Stability against breakup of charges (−1, −1, −1, +2, +2) of masses (5, 5, 5, 1, 1)

Five point charges move in continuous three-dimensional space, with H = Σ pᵢ²/2mᵢ + Σᵢ<ⱼ qᵢqⱼ/rᵢⱼ and ħ = 1. Particles 1 to 5 have charges −1, −1, −1, +2, +2 and masses 5, 5, 5, 1, 1. E is the bottom of the spectrum, at zero total momentum. No exclusion principle is imposed, as if identical particles were bosons or all had different internal states. Labels such as 14 name groups of particles. Is there a bound state, and by how much?

All bounds are rounded outwards (lower ones down, upper ones up), with T and the required −V rounded up. Percentages come from the printed numbers and, except the first trial function's, are rounded down.

By the HVZ theorem the continuum starts at the lowest breakup into two fragments. A trial energy proves binding only against lower bounds on those. A fragment with no attraction counts as 0, and a pair with attraction −g/r and ν = 1/mᵢ + 1/mⱼ has −g²/(2ν). Triples are bounded below by a verified local energy (Barta) or by their pairs, and quadruples by a splitting into triples. Upper bounds come from Gaussians or from their own breakups. Rounded outwards:
14, 15, 24, 25, 34, 35: g = 2, ν = 1.2, energy [−1.6667, −1.6666]
124, 125, 134, 135, 234, 235: [−2.6525, −2.6476], at least 58% below its pair 14
145, 245, 345: [−1.6692, −1.6666], not shown to be below its pair 14
1234, 1235: [−3.0956, −2.7911]
1245, 1345, 2345: [−4.3079, −3.3333]

The breakups, up to symmetry, are:
fragments | their charges | energy
124 + 35 | 0, +1 | [−4.3192, −4.3142]
1245 + 3 | +2, −1 | [−4.3079, −3.3333]
1234 + 5 | −1, +2 | [−3.0956, −2.7911]
145 + 23 | +3, −2 | [−1.6692, −1.6666]
123 + 45 | −3, +4 | 0
The lowest is 124 + 35.

A first trial function is exp(−Σ aᵢⱼrᵢⱼ²), with a₁₄ = a₁₅ = a₂₄ = a₂₅ = a₃₄ = a₃₅ = 0.25 and the rest zero. Its kinetic energy is (3/2)Σaν ≈ (3/2)(6 × 0.25 × 1.2) ≈ 2.70. Each ⟨1/r⟩ is √(8/(πΩ)), where Ω is the pair's resistance in a network of conductances aᵢⱼ: Ω₁₂ = Ω₁₃ = Ω₂₃ = 4.000, Ω₁₄ = Ω₁₅ = Ω₂₄ = Ω₂₅ = Ω₃₄ = Ω₃₅ = 2.667, Ω₄₅ = 2.667. The potential energy is 3 × 0.7979 − 12 × 0.9771 + 4 × 0.9771 ≈ −5.42. The total, about −2.72, is 37% short of −4.3192.

Sums of such Gaussians, symmetrized and with every aᵢⱼ locally optimized as a random search adds terms, under a growing cap on their widths, give in ball arithmetic the upper bounds U. Margins are relative, and rounded down.
Gaussians | U | margin below −4.3192 | below −4.3142 (no proof) | seconds
1 | −4.31 | −0.214% | −0.0974% | 0.03
4 | −4.74 | 9.74% | 9.86% | 0.2
12 | −4.85 | 12.2% | 12.4% | 1
35 | −4.8739 | 12.8% | 12.9% | 3.3
100 | −4.8762 | 12.8% | 13.0% | 13
300 | −4.8765 | 12.9% | 13.0% | 81

U first passes −4.3192 with four Gaussians. The system is bound, by at least 0.557. A separate splitting of H into triples gives E ≥ −7.071, so the binding energy is at most 2.76.

In the last trial state (⟨1/r⟩ is rounded so as to raise the energy, and ⟨r⟩ is uncertified):
pairs | qᵢqⱼ | ⟨1/r⟩ | ⟨r⟩ | ⟨r⟩ of the pair alone
12, 13, 23 | +1 | 1.1239 | 1.11 | –
14, 15, 24, 25, 34, 35 | −2 | 1.3811 | 1.07 | 0.900
45 | +4 | 0.86224 | 1.44 | –
Its potential energy is thus V ≤ −9.7525, and its kinetic energy is found to be T ≤ 1.8919/m₁ + 1.8919/m₂ + 1.8919/m₃ + 1.8708/m₄ + 1.8708/m₅. For other masses the same state, best dilated, gives E ≤ −V²/(4T). That proves binding if it's below each breakup whose fragments don't have opposite charges, since a 1/r tail binds any that do. For a fragment of three or more, lighter particles keep the lower bound, and ones f times as heavy at worst multiply it by f. For example:
change | T | E ≤ | those breakups ≥ | verdict
m₁ × 0.8 | 4.9714 | −4.782 | −4.320 (124 + 35) | bound
m₁ × 1.25 | 4.8011 | −4.952 | −4.983 (124 + 35) | undecided
m₄ × 0.8 | 5.3445 | −4.449 | −4.320 (124 + 35) | bound
m₄ × 1.25 | 4.5026 | −5.280 | −4.983 (124 + 35) | bound
m₁, m₂ and m₃ × 0.8 | 5.1606 | −4.607 | −4.253 (124 + 35) | bound
m₁, m₂ and m₃ × 1.25 | 4.6498 | −5.113 | −5.040 (124 + 35) | bound
m₄ and m₅ × 0.8 | 5.8122 | −4.091 | −4.032 (124 + 35) | bound
m₄ and m₅ × 1.25 | 4.1285 | −5.759 | −5.316 (124 + 35) | bound
At the original masses it's enough that −V ≥ 9.1791 > √(4 × 4.8768 × 4.3192). The repulsions add up to at most 6.821 and can only raise thresholds, so they could all be 8.4% stronger.